Gap of an XYZ ferromagnet at its factorizing field on the honeycomb lattice

Spins ½ sit on the honeycomb lattice (each site has 3 neighbours). H sums a term h over the bonds: P + Q, where P projects on |↑↑⟩ − 2|↓↓⟩ and Q on the singlet. Bound the least nonzero level Δ in the limit of large tori.

All bounds are rounded outwards (lower ones down, upper ones up). The percentage width comes from the printed bounds.

In Pauli matrices, h = 1/2 − (9/20)XX′ − (1/20)YY′ − (3/20)(Z + Z′). The two uniform products of |↑⟩ ± (√2/2)|↓⟩ have zero energy, and overlap by 1/3 per site. This H also governs the second moments of a random circuit of Haar gates on sites of dimension 3.

Upper bounds. Call one ground state's spin 0 and the orthogonal spin 1. Then h gives 01 the energy 9/10 and 11 the energy 1/5, with amplitude −1/10 for 01 ↔ 10 and −√2/5 for 01 ↔ 11. Waves of a few flips become orthogonal to both ground states on large tori. One flip spread evenly over all sites costs 3 × 4/5 = 12/5. The normalized uniform waves of one flip and two on bonds have the matrix [[12/5,−2√3/5], [−2√3/5,19/5]], whose lowest level gives Δ ≤ 2.12. Bloch waves of all configurations within 1, 2 moves of one flip (5, 17 per cell, 0.04 s) give 2.12, 2.07, and 79.6% of the best one's weight is on single flips. Allowing up to 5 moves gains nothing in the first 3 digits.

Lower bounds come from H² ≥ γH. In H², products of disjoint bonds are ≥ 0, and adjacent ones obey {h,h′} ≥ −c(h + h′), with c set by the worse parity sector of three spins:
on ↑↑↑, ↓↓↑, ↓↑↓, ↑↓↓: h + h′ = [[4,−4,0,−4], [−4,13,−5,0], [0,−5,10,−5], [−4,0,−5,13]]/10, {h,h′} = [[8,−28,40,−28], [−28,80,−65,41], [40,−65,50,−65], [−28,41,−65,80]]/100, c = 3/10
Also h² = h. So each bond is left with γ = 1 − 4 × 0.3 ≈ −0.20, which proves nothing.

Knabe's argument squares the star of bonds at each site, which counts each adjacent pair once and each h² twice. The star of 3 has gap (15 − √61)/10 ≥ 0.718. Then each bond is left with γ = 0.718 + 0.718 − 1, and Δ ≥ 0.436.
The hexagons of bonds have gap (10 − 3√3)/5 ≥ 0.96. Square each instead, correct the count of h², and pay c for the adjacent pairs left over. Then each bond is left with γ = 2 × 0.96 − 1, and Δ ≥ 23/25.

A semidefinite program instead splits H² − γH, sharing out its nearby products and each P and Q among clusters so that every cluster's operator is ≥ 0:
clusters added | shapes so far | unknown weights | Δ ≥ | seconds
three connected sites | 1 | 2 | fails (≈ −0.20) | 0.01
a site with its neighbours and all their mutual bonds | 2 | 5 | 0.437 | 0.03
loops of 6 sites | 3 | 10 | 1.02 | 0.08
all connected sets of 4 | 5 | 22 | 1.02 | 0.07
all connected sets of 5 | 9 | 66 | 1.08 | 0.1
Without the products of disjoint bonds, the last row would give 0.450.

So 1.08 ≤ Δ ≤ 2.07, a width of 48% of the upper bound.